Ising model on the square lattice of alternating rows, with J₁, J₁′, J₁″ and J₃

The infinite square lattice of alternating rows consists of the integer points (x, y), of type A for even y and B for odd y, with metric R² = x² + y². Each site has a spin σ = ±1, and H = Σ J σᵢσⱼ, counting each pair once, with couplings labelled by symmetry class.

class | R² | example | pairs per site
1 | 1 | (0,0) to (0,1), A–B | 1
1′ | 1 | (0,0) to (1,0), A–A | 1/2
1″ | 1 | (0,1) to (1,1), B–B | 1/2
3 | 4 | (0,0) to (0,2), A–A, ends share 1 class-1 neighbour | 1/2

Bound the ground-state energy per site, E₀, for (J₁, J₁′, J₁″, J₃) = (−5, −3, 4, 3), (−5, 5, −5, 1) and (5, 1, −4, 1).

With spatial averages C = ⟨σᵢσⱼ⟩, the energy per site is E = J₁C₁ + (1/2)J₁′C₁′ + (1/2)J₁″C₁″ + (1/2)J₃C₃. An inequality that holds in every state of a small cluster can be averaged over all the cluster's symmetry images. That makes it a linear constraint on these moments in any configuration, periodic or not. Below, a, b, c, … are the values on a cluster's sites, in order, and brackets give the classes of their pairs. Each step adds a constraint that the last optimum violates, and minimizes E again. The steps were picked from a wider search, with the final certificate known.

For (−5, −3, 4, 3), E = −5C₁ − (3/2)C₁′ + 2C₁″ + (3/2)C₃. Term by term, E ≥ −10 at the moments (C₁, C₁′, C₁″, C₃) = (1, 1, −1, −1).
On the straight row a (0,0), b (0,1), c (0,2) [ab, bc in class 1; ac in 3], ⟨(a−b+c)²⟩ = 3 − 4C₁ + 2C₃ ≥ 1, as the sum is odd, so L₁ = 1 − 2C₁ + C₃ ≥ 0. It was −2 at the last optimum; now linear programming gives E ≥ −7 at (1, 1, −1, 1).
On the square a (1,0), b (0,0), c (0,1), d (1,1) [bc, da in 1; ab in 1′; cd in 1″], one of a = b, b = c, c ≠ d, d = a must fail. Their failure rates obey (1 − C₁′)/2 + 2(1 − C₁)/2 + (1 + C₁″)/2 ≥ 1, or L₂ = 2 − 2C₁ − C₁′ + C₁″ ≥ 0. It was −2; now E ≥ −5 at (0, 1, −1, −1).
The certificate is E + 5 = (3/2)L₁ + L₂ + (1/2)(1 − C₁′) + (1 + C₁″), in which no term is negative. From above, a search of periodic cells suggests σ = −1 only where 4x + y ≡ 0, 1, 4, 7 mod 8 (8-site cell). Per cell 4 of 8, 0 of 4, 4 of 4 and 4 of 4 pairs are antiparallel, which matches the optimum, so E₀ = −5.
Relative to the ordering energy (a uniformly random configuration’s energy minus this one’s), 5, the gap went 100%, 40%, 0, and dropping one constraint reopens it to 40% (L₁) or 40% (L₂). For general couplings the multipliers are J₃/2 on L₁, (−J₁ − J₃)/2 on L₂, (J₁ − J₁′ + J₃)/2 on (1 − C₁′) and (J₁ + J₁″ + J₃)/2 on (1 + C₁″). Varying J₁′ alone, the proof holds for J₁′ ≤ −2. Above −2 the structure is beaten by σ = −1 only where x ≡ 0 mod 2 (4-site cell), with moments (1, −1, −1, 1).

For (−5, 5, −5, 1), E = −5C₁ + (5/2)C₁′ − (5/2)C₁″ + (1/2)C₃. With L₁ and L₂, E ≥ −19/2 at (1, −1, 1, 1).
On the square a (1,0), b (1,1), c (0,1), d (0,0) [ab, cd in 1; da in 1′; bc in 1″], one of a = b, b = c, c = d, d ≠ a must fail. Their failure rates obey 2(1 − C₁)/2 + (1 − C₁″)/2 + (1 + C₁′)/2 ≥ 1, or L₃ = 2 − 2C₁ + C₁′ − C₁″ ≥ 0. It was −2; now E ≥ −11/2 at (0, −1, 1, −1).
The certificate is E + 11/2 = (1/2)L₁ + 2L₃ + (1/2)(1 + C₁′) + (1/2)(1 − C₁″). Take σ = −1 only where 2x + y ≡ 0 mod 4 (4-site cell). Per cell 2 of 4, 2 of 2, 0 of 2 and 2 of 2 pairs are antiparallel, which matches the optimum, so E₀ = −11/2.
Relative to the ordering energy, 11/2, the gap went 73%, 0, and dropping one constraint reopens it to 73% (L₃). Dropping just L₁ costs nothing. As C₁ = −(1/2)L₃ + (1/2)(1 + C₁′) + (1/2)(1 − C₁″), any configuration within ε of E₀ has −(1/4)ε ≤ C₁ ≤ ε.

For (5, 1, −4, 1), E = 5C₁ + (1/2)C₁′ − 2C₁″ + (1/2)C₃. With L₁ to L₃, E ≥ −8 at (−1, −1, 1, −1).
On the sites of L₁, (a+b+c)² ≥ 1 gives L₄ = 1 + 2C₁ + C₃ ≥ 0. It was −2; now E ≥ −7 at (−1, −1, 1, 1).
On the sites of L₂, one of a ≠ b, b ≠ c, c = d, d ≠ a must fail. Their failure rates obey (1 + C₁′)/2 + 2(1 + C₁)/2 + (1 − C₁″)/2 ≥ 1, or L₅ = 2 + 2C₁ + C₁′ − C₁″ ≥ 0. It was −2; now E ≥ −6 at (−1, 1, 1, 1).
The certificate is E + 6 = (1/2)L₄ + (1/2)L₅ + 3(1 + C₁) + (3/2)(1 − C₁″). Take σ = −1 on type A and σ = +1 on type B. Per cell 2 of 2, 0 of 1, 0 of 1 and 0 of 1 pairs are antiparallel, which matches the optimum, so E₀ = −6.
Relative to the ordering energy, 6, the gap went 33%, 17%, 0, and dropping one constraint reopens it to 17% (L₄) or 17% (L₅). For general couplings the multipliers are J₃/2 on L₄, J₁′/2 on L₅, J₁ − J₁′ − J₃ on (1 + C₁) and (−J₁′ − J₁″)/2 on (1 − C₁″). Varying J₁′ alone, the proof holds for 0 ≤ J₁′ ≤ 4. Above 4 the structure is beaten by σ = −1 only where x + y ≡ 0 mod 2 (4-site cell), with moments (−1, −1, −1, 1).

The searches whose results were kept took 0.3 s.